Bounds on the magnetization of the extended Hubbard model on the zigzag ladder at n = 1

Spin-½ electrons move on an infinite one-dimensional lattice. The bonds are of two types:
  α (first neighbours): j–(j+1)
  β (second neighbours): j–(j+2)
Each site has four bonds.

  H = Σ_bonds [−t T_ij + V q_i q_j] + Σ_sites (U/2) q_i²,

with T_ij = Σ_σ (c†_iσ c_jσ + h.c.) and q_i = n_i − 1. Here t = 1, V = 1.5 and U = 4. There is n = 1 electron per site. Let m be twice the total Sᶻ per site, and e(m) the lowest energy per site at that m. How large can m be in a ground state, with and without a field term −b m?

Bounds are rounded outwards (lower ones down, upper ones up), the lines' intercepts down and trial values Φ up. Percentages come from the printed numbers, and the percentage of saturation is rounded up.

Lower bounds come from Anderson's argument. In a symmetry-averaged state equivalent terms have equal means, so one cell of H − μ Σ q_i − 2bSᶻ has the same mean as any cluster operator h with the same total coefficient for each type of term. That mean is at least the lowest level of h over all particle numbers. The coefficients are optimized on the sites 0 1 2 3, and then on 0 1 2 3 4 5 6, there with T_ij and S_i·S_j allowed on further pairs (S_i the spin at i), in 3 s a point. Upper bounds are from matrix-product states of bond dimension up to 56. The gap between the two is given relative to the energy 0.982 that the lowest trial state gains over uncorrelated sites, filled at random so as to minimize just the on-site terms. These have energy 0.

At m = 1/5, with sites numbered from 1 as listed, the coefficients on four sites, at μ = 0 and b = 0.896, round to
  h = −0.679(T_12 + T_34)/2 − 0.321 T_23 − (T_13 + T_24)/2 + 0.597(q_1² + q_4²)/2 + 1.403(q_2² + q_3²)/2 + 0.782(q_1 q_2 + q_3 q_4)/2 + 0.718 q_2 q_3 + 1.5(q_1 q_3 + q_2 q_4)/2 + 0.087(q_1 + q_4)/2 − 0.087(q_2 + q_3)/2 − 0.898(Sᶻ_1 + Sᶻ_4)/2 − 0.894(Sᶻ_2 + Sᶻ_3)/2.
With 0, 1, 2, … electrons the lowest levels are about 5.00, 1.48, −0.75, −1.78, −1.845, −1.45, −0.42, 1.92, 5.00. The proved minimum gives e ≥ −1.8447 + 0.896 × 0.2 ≥ −1.666.

At m = 2/3, the coefficients on four sites, at μ = 0 and b = 2.5, round to
  h = −0.5(T_12 + T_34)/2 − 0.5 T_23 − (T_13 + T_24)/2 + 0.36(q_1² + q_4²)/2 + 1.64(q_2² + q_3²)/2 + 0.8(q_1 q_2 + q_3 q_4)/2 + 0.7 q_2 q_3 + 1.5(q_1 q_3 + q_2 q_4)/2 − 0.17(q_1 + q_4)/2 + 0.17(q_2 + q_3)/2 − 2.11(Sᶻ_1 + Sᶻ_4)/2 − 2.89(Sᶻ_2 + Sᶻ_3)/2.
The levels are about 5.00, 0.93, −1.31, −2.19, −2.500, −2.42, −1.69, 0.99, 5.00. The proved minimum gives e ≥ −2.5002 + 2.5 × 2/3 ≥ −0.834. A separate certificate, not shown, has less rounded coefficients, and its own minimum over all particle numbers gives −0.832.

The table's other lower bounds, including all those on 7 sites, come from separate certificates that are not shown. Unless stated otherwise, what follows uses the better lower bound in each row. Full polarization is m = 1. Each certificate holds at every m, as a line of slope b below e(m).
m | lower bound, 4 sites | lower bound, 7 sites | upper bound | gap | the better bound's line
0 | −1.775 | −1.165 | −0.982 | 19% | −1.165
1/5 | −1.666 | −1.139 | −0.938 | 20% | −1.208 + 0.343m
1/3 | −1.499 | −1.086 | −0.921 | 17% | −1.239 + 0.459m
1/2 | −1.248 | −0.933 | −0.802 | 13% | −1.685 + 1.504m
3/5 | −0.999 | −0.773 | −0.679 | 9.6% | −1.779 + 1.676m
2/3 | −0.832 | −0.659 | −0.580 | 8.0% | −1.827 + 1.751m
The fully polarized state is a single product state, with e(1) = 0 exactly.

Without a field, no line may lie above a trial energy at the ground state's m. Here the state with m = 0 reaches −0.982, so m ≤ (−0.982 + 1.685)/1.504 ≤ 0.47. That is 47% of saturation at most. By convexity and spin reversal e(0) is the minimum, so full polarization costs at least 0.000 + 0.982 = 0.982 and at most 0.000 + 1.165 = 1.165 per site. To beat the state with m = 2/3, saturation needs b ≥ (0.000 + 0.580)/(1/3) ≥ 1.740.

In a field, m minimizes e − bm. A line a + sm and a trial value Φ of e − bm then require a + (s − b)m ≤ Φ.
  At b = 0.4 the state with m = 1/3 reaches −1.054, so m ≤ (−1.054 + 1.779)/(1.676 − 0.4) ≤ 0.57.
  At b = 0.7 the state with m = 1/3 reaches −1.154, so m ≤ (−1.154 + 1.827)/(1.751 − 0.7) ≤ 0.65.
  At b = 1.1 the state with m = 1/2 reaches −1.352, so m ≥ (−1.352 + 1.208)/(0.343 − 1.1) ≥ 0.19 and m ≤ (−1.352 + 1.827)/(1.751 − 1.1) ≤ 0.73.
  At b = 1.4 the state with m = 3/5 reaches −1.519, so m ≥ (−1.519 + 1.239)/(0.459 − 1.4) ≥ 0.29 and m ≤ (−1.519 + 1.827)/(1.751 − 1.4) ≤ 0.88.

Convexity also brackets the field that holds a given m between chords (lower limits under 0.01 are left out):
  m = 1/5: b ≤ (−0.802 + 1.139)/0.3 ≤ 1.13
  m = 1/3: b ≤ (−0.580 + 1.086)/(1/3) ≤ 1.52
  m = 1/2: b ≥ (−0.933 + 0.982)/0.5 ≥ 0.09 and b ≤ (0.000 + 0.933)/0.5 ≤ 1.87
  m = 3/5: b ≥ (−0.773 + 0.921)/(4/15) ≥ 0.55 and b ≤ (0.000 + 0.773)/0.4 ≤ 1.94
  m = 2/3: b ≥ (−0.659 + 0.802)/(1/6) ≥ 0.85 and b ≤ (0.000 + 0.659)/(1/3) ≤ 1.98